Carrying a lower bound's operators from one geometry to the next: 8 electrons in 6 orbitals of N-methylacetamide

N-methylacetamide (C₃H₇NO, SMILES CNC(C)=O, with its heavy atoms numbered from the left). Its heavy atoms lie in the xy plane. Bond lengths in Å: C1–N 1.44; C1–H8 1.09. We keep 8 electrons in 6 localized RHF/6-31G orbitals, and freeze the other 32. Filled in the mean field: 1 = σ(C1–H8), 2 = σ(C1–N), 3 = p(O), 4 = pz(N). Empty: 5 = σ*(C1–N), 6 = σ*(C1–H8).

Let a_p and b_p remove an up and a down electron from orbital p, and E_pq = a_p†a_q + b_p†b_q. Then H = Σ h_pq E_pq + ½ Σ (pq|rs) (E_pq E_rs − δ_qr E_ps) is defined by these rounded integrals, with h_pq = h_qp and (pq|rs) = (qp|rs) = (rs|pq). Any others are set to zero. That can drop small repulsion integrals, apart from their mean field, which we add to h. With that and the rounding, this H is only a model of the active space. Energies are in millihartree.
h11 = −2992, h22 = −3844, h33 = −2479, h44 = −3104, h55 = −2786, h66 = −2131, h12 = −138, h13 = 3, h14 = 81, h15 = −122, h16 = −273, h24 = 30, h25 = 180, h26 = −22, h35 = 16, h36 = 5, h45 = −3, h46 = −28, h56 = −55
(11|11) = 686, (11|22) = 393, (11|33) = 165, (11|44) = 265, (11|55) = 434, (11|66) = 633, (22|22) = 746, (22|33) = 225, (22|44) = 530, (22|55) = 668, (22|66) = 399, (33|33) = 736, (33|44) = 245, (33|55) = 214, (33|66) = 167, (44|44) = 601, (44|55) = 483, (44|66) = 268, (55|55) = 660, (55|66) = 442, (66|66) = 632
(12|12) = 13, (14|14) = 2, (15|15) = 24, (16|16) = 158, (24|24) = 46, (25|25) = 167, (26|26) = 14, (45|45) = 22, (46|46) = 5, (56|56) = 24
(11|12) = 15, (11|14) = 4, (11|15) = 8, (11|16) = −3, (11|23) = −2, (11|24) = −16, (11|25) = 87, (11|26) = 24, (11|35) = −6, (11|46) = −22, (11|56) = 14, (22|12) = 16, (22|13) = −2, (22|14) = −16, (22|15) = 35, (22|16) = 90, (22|23) = 4, (22|25) = −69, (22|35) = −7, (22|46) = 8, (22|56) = 13, (33|15) = 4, (33|16) = 18, (33|23) = 4, (33|25) = −15, (33|26) = −4, (33|35) = 10, (33|36) = −5, (33|46) = 5, (33|56) = −2, (44|12) = 4, (44|14) = −7, (44|15) = 23, (44|16) = 36, (44|23) = 4, (44|25) = −133, (44|26) = −5, (44|35) = −3, (44|46) = 30, (44|56) = 9, (55|12) = 12, (55|14) = −12, (55|15) = 24, (55|16) = 107, (55|23) = 3, (55|25) = −20, (55|35) = −6, (55|46) = 6, (55|56) = 4, (66|12) = 10, (66|14) = 4, (66|15) = 4, (66|16) = −12, (66|24) = −10, (66|25) = 89, (66|26) = 18, (66|35) = −5, (66|46) = −23, (66|56) = 7
(12|14) = −2, (12|15) = 16, (12|16) = 9, (12|24) = −9, (12|25) = 8, (12|26) = 11, (12|56) = 15, (14|15) = −3, (14|16) = −10, (15|16) = 7, (15|24) = −6, (15|25) = −4, (15|26) = 14, (15|56) = 20, (16|24) = 3, (16|25) = 37, (16|26) = −5, (16|46) = 5, (16|56) = −7, (23|25) = −3, (24|26) = −6, (24|34) = 3, (24|45) = −27, (24|46) = −2, (24|56) = −10, (25|26) = 6, (25|46) = −19, (25|56) = −6, (26|45) = −2, (26|56) = 17, (34|45) = −2, (45|56) = 2

E₀ is the lowest energy of this finite-basis H for 8 electrons with total spin 0. ⟨H⟩ is linear in the moments γ_pq = ⟨E_pq⟩ and Γ(pq|rs) = ⟨E_pq E_rs⟩ − δ_qr γ_ps, the spin-free one- and two-electron reduced density matrices (RDMs). As H is real, we can take the state to be real, with γ_pq = γ_qp and Γ(pq|rs) = Γ(rs|pq) = Γ(qp|sr). Minimizing ⟨H⟩ over all values of the moments that meet a chosen set of necessary conditions is a semidefinite program, and gives a lower bound (the variational 2-RDM method, or bootstrap).

Our operators are the excitations E_pq, the triplet excitations M_pq = √6 b_p†a_q, the singlet pairs S_pq = b_q a_p + b_p a_q, the triplet pairs T_pq = √6 a_q a_p, the hole pairs S† and T†, and c_p = √2 a_p and c†. The square roots only clear fractions. Averaging a state over all directions of its spin leaves γ and Γ unchanged, so we always do so, for trial states too. Then γ and Γ determine the averages of our operators' products. Normal ordering gives
⟨E_pq†E_rs⟩ = δ_pr γ_qs + Γ(qp|rs)
⟨M_pq†M_rs⟩ = 3δ_pr γ_qs − Γ(qp|rs) − 2Γ(qs|rp)

The N-representability conditions that we impose are:
- Sum rules, two for the number of electrons and one for the total spin: Σ γ_pp = 8, Σ_r Γ(pq|rr) = 7γ_pq and Σ_r Γ(pr|rq) = −2γ_pq.
- Box bounds: 0 ≤ γ_pp ≤ 2, 0 ≤ Γ(pp|qq) ≤ 4, and any other γ is within ±1 and Γ within ±2.
- ⟨A†A⟩ ≥ 0 for each single operator A above.
- The square O†O has ⟨O†O⟩ ≥ 0 for every real combination O of the operators in a chosen basis, so that their moment matrix ⟨A†B⟩ is positive semidefinite. It has a block for each type of operator, and the constant 1 counts as type E. Complete blocks give the P (S, T), Q (S†, T†) and G (E, M) conditions.

This H is small enough to diagonalize, so we do that first. To make a trial state, we take the main kets of the exact lowest state, and optimize and round their amplitudes. This trial state, which we don't normalize, gives an upper bound. In its kets, pq creates the singlet pair a_p†b_q† + a_q†b_p†, and pp creates a_p†b_p†.
ψ = 500|11 22 33 44⟩ − 46|22 33 44 66⟩ − 42|11 33 44 55⟩ − 6|11 22 33 55⟩ + 5|12 33 44 56⟩ − 5|22 33 44 55⟩ + 4|11 25 33 46⟩ + 4|33 44 55 66⟩ − 3|12 33 44 55⟩ − 3|12 33 44 66⟩ + 3|14 22 33 66⟩ − 3|16 25 33 44⟩ + 2|11 25 33 44⟩ − 2|11 33 44 66⟩ − 2|22 33 44 56⟩
Its energy is U ≈ −14930.625, and its correlation energy, counted from its first ket, is 32. The orbitals hold 1.98, 1.98, 2.00, 2.00, 0.02 and 0.02 electrons. By the gap we mean U minus the lower bound, and by a gain or loss a rise or fall of the lower bound. We also solve with complete blocks beforehand, and use that bound and E₀ to judge our progress and decide when to stop.

We start from 37 operators, and add 4 by a quick search that, after each solve, takes the candidate with the highest estimated gain per operator. That gives this basis:
Complete blocks: E
Block M: M25, M52
Block S†: S11†, S66†
The bound is then −14942.22.

At each step we look for single operators or small groups that would rule out the current minimizer, and shortlist them, mainly by cheap estimates that use ψ. We try each candidate by solving again, and keep the one that raises the bound most per operator. Those that we show or work through are picked afterwards: the winner, and a sample that favours large gains and violations. Choices are made before rounding, and ties or very near ties are broken arbitrarily. Gains, losses and computed bounds follow from the rounded gaps, so a very small gain or loss shows as zero. Moments, matrix entries, weights and other diagnostics are each rounded from unrounded values, so they can disagree in the last digits, or show as zero when small. Numbers are computed in floating point unless they are called proved. Proved bounds are rounded outwards, and the windows between them come from the printed numbers, as do percentages. By the minimizer we mean the optimal moments, taken near their analytic centre if they aren't unique.

In tables, O combines the new operators, and perhaps some already in the basis, so that its square has a negative average at the minimizer.

Steps 1 to 8, showing only what we keep:
step | gap | add | O | ⟨O†O⟩ | in ψ | gain
1 | 11.59 | M16, M61 | M16 + 0.9 M25 − 0.1 M52 − 0.1 M61 | −0.16 | 0.002 | 3.42
2 | 8.17 | S55† | S11† + 0.1 S55† + 0.1 S66† | −0.029 | 0.033 | 1.63
3 | 6.54 | S22† | S22† + 0.8 S11† + 0.1 S55† + 0.1 S66† | −0.10 | 0.002 | 1.34
4 | 5.20 | S44† | S44† + 0.8 S22† + 0.1 S55† | −0.057 | 0.0018 | 1.27
5 | 3.93 | S25† | S44† − 0.9 S25† | −0.010 | 0.0015 | 0.27
6 | 3.66 | T16†, T25† | T16† + T25† | −0.025 | 0.0010 | 0.41
7 | 3.25 | M46 | M46 − 0.9 M25 + 0.1 M52 | −0.029 | 0.0038 | 0.30
8 | 2.945 | M15 | M16 + 0.9 M15 − 0.1 M61 | −0.038 | 0.0022 | 0.133

With 10 operators added, the gap is 2.812. We stop here, and accept this gap against the 1.168 that complete blocks would leave. We try removing each operator in turn, and drop E13, E14, E23, E33, E43, E53 and E63, which add little. The gap is then 2.899.

The dual solution is a certificate: it writes ⟨H⟩ as the bound plus nonnegative terms, such as weighted squares. A term's slack is its value in ψ, so the slacks add up to the gap and show where the bound, or ψ, falls short. In a tight certificate, an operator's square can therefore have a large weight only if the operator nearly annihilates ψ. A certificate's split into squares isn't unique, so squares that we quote in different places can come from different splits.

The sum-of-squares certificate for the conditions that we chose, rounded to rational numbers and verified in exact arithmetic, proves E₀ ≥ −14933.524. These are some of its main squares:
weight | operator | slack
510 | E25 − 0.21 E44 + 0.19 E66 + 0.18 E11 + … | 0.25
384 | E16 + 0.21 E55 + 0.17 E22 − 0.35 + … | 0.20
107 | S11† + 0.18 S22† + 0.1 S66† + 0.04 S55† + … | 0.15
105 | M25 + 0.2 M16 − 0.2 M46 − 0.09 M52 + … | 0.03
The sum E11 + E66 counts the electrons in σ(C1–H8) and σ*(C1–H8) together, and that number fluctuates much less than its parts: its variance is 0.0010 in ψ, against 0.035 for E66 alone.
The sum E22 + E55 counts the electrons in σ(C1–N) and σ*(C1–N) together, and that number fluctuates much less than its parts: its variance is 0.0012 in ψ, against 0.030 for E55 alone.
To see why S11† and S66† go together, note that S11†|22 33 44 66⟩ = S66†|11 22 33 44⟩. These kets have amplitudes −46 and 500 in ψ, so they cancel in S11† + 0.092 S66†. Its square averages to 0.00053 in ψ, against 0.034 for S11† alone.

With the trial state, we have proved −14933.524 ≤ E₀ ≤ −14930.625, a window of 2.899, or 9.1% of ψ's correlation energy. Our earlier diagonalization gave E₀ ≈ −14930.770, so the lower bound is off by 2.754 and the upper by 0.145.

The next geometry: 8 electrons in 6 orbitals of N-methylacetamide with its C1–N bond stretched to 3.40 Å. The orbitals are now 1 = σ(C1–H8), 2 = σ(C1–N), 3 = p(O), 4 = πz(N–C3), 5 = σ*(C1–N), 6 = σ*(C1–H8). We number each geometry's orbitals to match the last as well as we can, by their names, integrals and mean-field density, and carry each operator over by those numbers. H now has these integrals:
h11 = −2417, h22 = −2869, h33 = −2305, h44 = −2647, h55 = −2207, h66 = −1518, h12 = −17, h14 = −1, h15 = −35, h16 = −92, h23 = −3, h24 = 5, h25 = 281, h26 = 17, h35 = 1, h36 = 3, h46 = −2, h56 = −101
(11|11) = 697, (11|22) = 207, (11|33) = 117, (11|44) = 139, (11|55) = 423, (11|66) = 637, (22|22) = 586, (22|33) = 217, (22|44) = 493, (22|55) = 334, (22|66) = 201, (33|33) = 731, (33|44) = 249, (33|55) = 159, (33|66) = 115, (44|44) = 577, (44|55) = 251, (44|66) = 137, (55|55) = 480, (55|66) = 402, (66|66) = 637
(12|12) = 6, (15|15) = 34, (16|16) = 159, (23|23) = 2, (24|24) = 61, (25|25) = 117, (26|26) = 5, (35|35) = 4, (45|45) = 8, (56|56) = 23
(11|12) = −8, (11|14) = 2, (11|15) = −7, (11|16) = 8, (11|23) = −10, (11|24) = −2, (11|25) = 103, (11|26) = 20, (11|35) = −21, (11|36) = −4, (22|12) = 8, (22|15) = 11, (22|16) = 25, (22|23) = 6, (22|25) = −150, (22|26) = −15, (22|35) = −6, (22|56) = 12, (33|12) = 2, (33|15) = 4, (33|16) = 8, (33|23) = 20, (33|25) = −31, (33|26) = −4, (33|35) = 37, (33|36) = 3, (33|56) = 3, (44|12) = 5, (44|15) = 6, (44|16) = 10, (44|23) = 10, (44|25) = −139, (44|26) = −13, (44|35) = 3, (44|46) = 2, (44|56) = 10, (55|12) = 7, (55|15) = 11, (55|16) = 97, (55|23) = −7, (55|25) = 60, (55|26) = 2, (55|35) = −21, (66|12) = −9, (66|15) = −6, (66|16) = −29, (66|23) = −9, (66|24) = −2, (66|25) = 96, (66|26) = 20, (66|35) = −20, (66|36) = −4, (66|56) = −4
(12|15) = 14, (12|16) = 10, (12|26) = 2, (12|56) = 9, (13|15) = −2, (13|16) = −2, (13|56) = −2, (15|16) = 8, (15|25) = 2, (15|26) = 7, (15|56) = 24, (16|23) = −2, (16|25) = 31, (16|26) = −6, (16|35) = −6, (16|56) = −2, (23|25) = −8, (23|35) = 2, (24|34) = 4, (24|45) = −18, (24|46) = −2, (25|26) = 10, (25|35) = −8, (25|56) = −5, (26|56) = 8

As before, we first diagonalize H, solve with complete blocks, and make a trial state:
ψ = 200|11 22 33 44⟩ − 34|11 33 44 55⟩ + 20|11 25 33 44⟩ − 18|22 33 44 66⟩ − 6|16 25 33 44⟩ − 5|22 33 44 55⟩ − 3|11 33 44 56⟩ − 3|15 26 33 44⟩ + 3|16 33 44 55⟩ + 3|33 44 55 66⟩ − 2|11 23 44 55⟩ + 2|11 26 33 44⟩ + 2|12 33 44 55⟩ − 2|16 22 33 44⟩ − 2|22 33 44 56⟩ − 2|25 33 44 66⟩
Its energy is U ≈ −12373.974, and its correlation energy, counted from its first ket, is 39. The orbitals hold 1.98, 1.92, 2.00, 2.00, 0.08 and 0.02 electrons.

With the same 44 operators, the bound is −12426.2 and the gap is 52.2. This is what removing some of them would lose, for the last H and for this one:
operator | loss before | loss now
E24 | 0.81 | 4.3
E25 | 191.3 | 258
E31 | 14.29 | 50.0
E34 | 22.05 | 24.9
E41 | 168.3 | 8.4
E46 | 30.4 | 8.5
E56 | 41.1 | 95.0
M52 | 2.66 | 0.1
T16† | 0.52 | 0.0

Steps 1 and 2, showing only what we keep:
step | gap | add | O | ⟨O†O⟩ | in ψ | gain
1 | 52.2 | S33† | S22† + S33† | −8.0 | 0.11 | 20.0
2 | 32.2 | M55 | M25 − 0.4 M55 | −0.33 | 0.10 | 11.1

If a square averages to −v at the minimizer, forcing it up to zero should raise the bound by about kv²/2, where k is its stiffness. A new operator often gains more than that, since it allows other squares too. One extra solve gives the stiffness of every square: 1/k = gᵀ(∇²Φ)⁻¹g, where g is the gradient of that average with respect to the independent moments, and Φ = −μ Σ log det is the interior-point solver's barrier, summed over the blocks and scalar inequalities, at the central path's point with μ = gap/200.

Step 3. The gap is 21.08. We try 30 candidates, and show 6.
Terms with most slack, taking at most one from each block: the square of E66 + 0.96 E11 + 0.81 E25 − 0.9 + … with weight 167 has 7; the square of S11† + 0.22 S33† + 0.21 S22† + 0.16 S55† + … with weight 34 has 1.3.
add | lowest eigenvector of the enlarged matrix | eigenvalue −v | eigenvector's square in ψ | k | kv²/2 | gain
E23 | 0.7 E23 − 0.5 E25 + 0.4 E26 + 0.2 E44 + … | −0.31 | 0.041 | 16 | 0.77 | 2.01
E53 | 0.6 E16 + 0.5 E55 + 0.4 E25 − 0.2 E53 + … | −0.089 | 0.13 | 44 | 0.17 | 4.17
M14, M45 | 0.7 M45 − 0.5 M14 − 0.5 M15 − 0.1 M25 + … | −0.72 | 0.023 | 0.18 | 0.05 | 0.09
M45 | 0.8 M45 − 0.5 M15 − 0.2 M55 + 0.07 M46 + … | −0.39 | 0.004 | 1.1 | 0.08 | 0.08
S23† | 0.7 S23† − 0.5 S25† + 0.3 S44† − 0.3 S33† + … | −0.33 | 0.014 | 29 | 1.6 | 1.73
S35† | 0.7 S33† + 0.6 S35† + 0.4 S22† + 0.2 S44† + … | −0.38 | 0.003 | 37 | 2.7 | 4.64
We keep S35†, which puts a singlet pair into p(O) and σ*(C1–N). Since S35† puts an electron into the nearly full p(O), it nearly annihilates ψ, and its square averages to about 0 there. The new certificate has S35† in the square of S33† + 0.11 S35† − 0.1 S11† − 0.06 S25† + …, with weight 172, and its cross terms with S35† supply −2.5 of the coefficient −16 of Γ(25|53) in ⟨H⟩.

Step 4. The gap is 16.44. We try 30 candidates, and show 12.
(a) The minimizer has Γ(14|54) = −0.19 (0.00 in ψ; coefficient 0 in ⟨H⟩) and Γ(44|55) = 0.53 (0.16 in ψ). For A = M45 and B = M14,
⟨A†A⟩ = 3γ55 − 2Γ(44|55) − Γ(45|54) = 0
⟨A†B⟩ = −3Γ(14|54) = 0.58, ⟨B†B⟩ = 3γ44 − 2Γ(11|44) − Γ(14|41) = 0.15
So O = A − 0.9B has ⟨O†O⟩ = −0.92, against 0.051 in ψ.
Adding M14 and M45 would give the enlarged matrix the lowest eigenvalue −0.78, whose eigenvector's square has stiffness 0.14, which suggests a gain of 0.04. They gain 0.13, and separately they gain 0.02 and 0.12. The new minimizer satisfies this square mainly by moving Γ(14|54) from −0.19 to 0.00.
(b) The minimizer has Γ(16|35) = 0.24 (0.00 in ψ; coefficient −12 in ⟨H⟩, counting every term with this moment). For A = E16, B = E53, C = E55 and D = E61,
⟨A†A⟩ = γ66 + Γ(16|61) = 0.037
⟨A†B⟩ = Γ(16|35) = 0.243, ⟨B†B⟩ = γ33 + Γ(35|53) = 1.67
⟨A†C⟩ = Γ(16|55) = −0.045, ⟨B†C⟩ = γ35 + Γ(35|55) = 0.16, ⟨C†C⟩ = γ55 + Γ(55|55) = 0.47
⟨A†D⟩ = Γ(16|16) = −0.23, ⟨B†D⟩ = Γ(16|53) = −0.04, ⟨C†D⟩ = Γ(16|55) = −0.05, ⟨D†D⟩ = γ11 + Γ(16|61) = 1.95
So O = A − 0.2B + 0.2C + 0.1D has ⟨O†O⟩ = −0.032, against 0.080 in ψ.
Adding E53 would give eigenvalue −0.057 and stiffness 300, so we expect 0.49. It gains 2.66.
Gains from other candidates: M24 → 0.04; M35 → 2.29; M45 → 0.12; M65 → 0.55; S14† and S15† → 0.40; S23† → 1.37; T13, T15 and T16 → 1.67; T15 and T16 → 1.55; T23† → 0.34; T24† → 0.03.
We keep E53, which moves an electron from p(O) to σ*(C1–N).

Steps 5 to 9, showing only what we keep:
step | gap | add | O | ⟨O†O⟩ | in ψ | gain
5 | 13.78 | T15, T16 | T16 − 0.2 T15 | −0.027 | 0.0039 | 1.63
6 | 12.15 | M65 | M25 − 0.5 M55 − 0.2 M65 − 0.1 M52 | −0.044 | 0.010 | 0.71
7 | 11.44 | M62 | M25 − 0.4 M55 − 0.1 M52 − 0.07 M62 | −0.021 | 0.026 | 0.71
8 | 10.73 | M22 | M25 + 0.4 M22 − 0.4 M55 − 0.1 M52 | −0.018 | 0.0047 | 0.63
9 | 10.10 | M35 | M35 + 0.5 M22 + 0.4 M55 | −0.22 | 0.004 | 0.94

With 10 operators added, the gap is 9.16. We stop here to keep the program small. We try removing each operator in turn, and drop E64, M46, T16† and T25†, which add little. The gap is then 9.42.

The sum-of-squares certificate for the conditions that we chose, rounded to rational numbers and verified in exact arithmetic, proves E₀ ≥ −12383.40. These are some of its main squares:
weight | operator | slack
438 | E16 + 0.17 E55 + 0.11 E61 − 0.09 E66 + … | 0.7
220 | E66 + 0.85 E11 + 0.5 E25 − 0.66 + … | 2.3
81 | E25 − 0.7 E44 − 0.31 E22 + 1.35 + … | 0.9
71 | M25 − 0.44 M55 + 0.12 M22 − 0.11 M52 + … | 0.2
Note that E16|22 33 44 66⟩ = E61|11 22 33 44⟩. These kets have amplitudes −18 and 200 in ψ, so they cancel in E16 + 0.09 E61. Its square averages to 0.0053 in ψ, against 0.021 for E16 alone.

With the trial state, we have proved −12383.40 ≤ E₀ ≤ −12373.97, a window of 9.43, or 24% of ψ's correlation energy. Our earlier diagonalization gave E₀ ≈ −12374.22, so the lower bound is off by 9.18 and the upper by 0.25.

Here is a summary, with the gap that each H has if we give it the final basis, or complete blocks:
C1–N in Å | gap at first | added | dropped | kept | gap then | with the final basis | with complete blocks
1.44 | 11.59 | 10 | 7 | 44 | 2.899 | 5.44 | 1.168
3.4 | 52.2 | 10 | 4 | 50 | 9.42 | 9.42 | 1.737